Consistent marginals for the spin-1 XX two-sublattice chain with rhombic anisotropy and a staggered field along z

Each cell n ∈ ℤ has spins aₙ and bₙ of length 1 (ħ = 1), and

H = Σₙ [aˣₙbˣₙ + aʸₙbʸₙ + bˣₙaˣₙ₊₁ + bʸₙaʸₙ₊₁ − 0.1 [(aˣₙ)² − (aʸₙ)² + (bˣₙ)² − (bʸₙ)²] + 0.5 aᶻₙ − 0.5 bᶻₙ].

Bound the ground-state energy per cell, e, by requiring a cluster's density matrix to look translation invariant.

Gaps and percentages come from the printed, rounded numbers, unless stated otherwise.

On the consecutive sites a₁, b₁, a₂, b₂ (written a₁…b₂), sharing each term equally among its copies gives

K = (1/2) (aˣ₁bˣ₁ + aʸ₁bʸ₁ + aˣ₂bˣ₂ + aʸ₂bʸ₂) + bˣ₁aˣ₂ + bʸ₁aʸ₂ − (1/20) [(aˣ₁)² − (aʸ₁)² + (aˣ₂)² − (aʸ₂)² + (bˣ₁)² − (bʸ₁)² + (bˣ₂)² − (bʸ₂)²] + (1/4) (aᶻ₁ + aᶻ₂) − (1/4) (bᶻ₁ + bᶻ₂),

whose translates add up to H. The sectors of K begin at −2.5901 for even parity of the number of steps down from all spins up and −2.468 for odd. So e ≥ −2.5901 (bounds are verified and rounded outwards). Averaged over translations, the true state has the same reduced density matrix (marginal) on a₁b₁ and a₂b₂, and minimizing ⟨K⟩ under that condition raises the bound to −2.5186. To see what matters, each row below requires one more operator to have the same mean on all its copies in the cluster. Each was picked for its gain and simplicity, from up to 13 tried at that step.

operator | copies' means in the previous optimal density matrix | e ≥ | part of the full gain so far | lost if only this row is dropped (from unrounded values)
aᶻₙ | −0.58, −0.25 | −2.5554 | 49% | 43%
bᶻₙ | 0.21, 0.53 | −2.5275 | 88% | 43%
(aˣₙ)² | 0.841, 0.792 | −2.5236 | 93% | 6%
(bˣₙ)² | 0.785, 0.838 | −2.5195 | 99% | 6%

The multipliers of these conditions add terms that cancel between translates. Rounded, they give the certificate

K′ = 0.5 (aˣ₁bˣ₁ + aʸ₁bʸ₁) + 0.5 (aˣ₂bˣ₂ + aʸ₂bʸ₂) + bˣ₁aˣ₂ + bʸ₁aʸ₂ − 0.05 [(aˣ₁)² − (aʸ₁)²] − 0.05 [(aˣ₂)² − (aʸ₂)²] − 0.05 [(bˣ₁)² − (bʸ₁)²] − 0.05 [(bˣ₂)² − (bʸ₂)²] + 0.05 aᶻ₁ + 0.45 aᶻ₂ − 0.45 bᶻ₁ − 0.05 bᶻ₂ + 0.15 (aˣ₁)² − 0.15 (aˣ₂)² − 0.15 (bˣ₁)² + 0.15 (bˣ₂)².

The sectors of K′ begin at −2.51951 for even parity and −2.451 for odd. So e ≥ −2.5196. The last row's −2.5195 uses the multipliers before rounding, and the full −2.5186 uses all the conditions, in separate certificates.

Matrix-product states of bond dimension χ give e ≤ −2.414 (χ = 2), −2.426 (χ = 4) and −2.427 (χ = 8 to 32). The best product state found has −2.220, so the correlation energy is about 0.207. The table's three lower bounds impose no condition, equal means for the terms of H, and equal marginals. The gap from the third to −2.427 is given relative to the correlation energy.

best cluster tried of each length | states | no condition | terms of H | marginals | gap | time
a₁b₁a₂ | 27 | −2.572 | −2.572 | −2.572 | 70% | 0.2 s
a₁…b₂ | 81 | −2.5901 | −2.525 | −2.5186 | 44% | 0.03 s
a₁…a₃ | 243 | −2.510 | −2.471 | −2.465 | 18% | 0.3 s

Hence −2.465 ≤ e ≤ −2.427. The lower bound comes from the marginals on a₁…a₃, by a separate certificate that is not printed. On a₁…a₃, operators outside H close 14% of the gap left at −2.471.

uncertified mean | optimum on 4 spins | on 5 | trial state
aˣₙbˣₙ + aʸₙbʸₙ | −1.089 | −1.064 | −1.040
bˣₙaˣₙ₊₁ + bʸₙaʸₙ₊₁ | −1.089 | −1.064 | −1.040
(aˣₙ)² − (aʸₙ)² | 0.132 | 0.172 | 0.273
(bˣₙ)² − (bʸₙ)² | 0.132 | 0.170 | 0.273
aᶻₙ | −0.315 | −0.308 | −0.292
bᶻₙ | 0.315 | 0.295 | 0.292
(aˣₙ)² | 0.795 | 0.816 | 0.865
(bˣₙ)² | 0.795 | 0.815 | 0.865

The optimum has entropy under 0.01 bits on a₁…b₂ but 1.57 on a₁b₁, a drop that no translation-invariant state can have. On a₁…a₃ the drop is 0.68 bits.

With coefficient g on O = −aᶻₙ + bᶻₙ, equal marginals within a₁…a₃ and freshly optimized trial states with χ ≤ 16 give:

g | e ≥ | e ≤ | product state | gap | ⟨O⟩ at the optimum | in the trial state
−0.25 | −2.356 | −2.318 | −2.131 | 20% | 0.274 | 0.286
−0.5 | −2.465 | −2.427 | −2.220 | 18% | 0.603 | 0.584
−0.75 | −2.658 | −2.614 | −2.369 | 18% | 0.937 | 0.936
−1 | −2.930 | −2.898 | −2.578 | 10% | 1.228 | 1.287
−1.5 | −3.648 | −3.636 | −3.174 | 2.6% | 1.596 | 1.620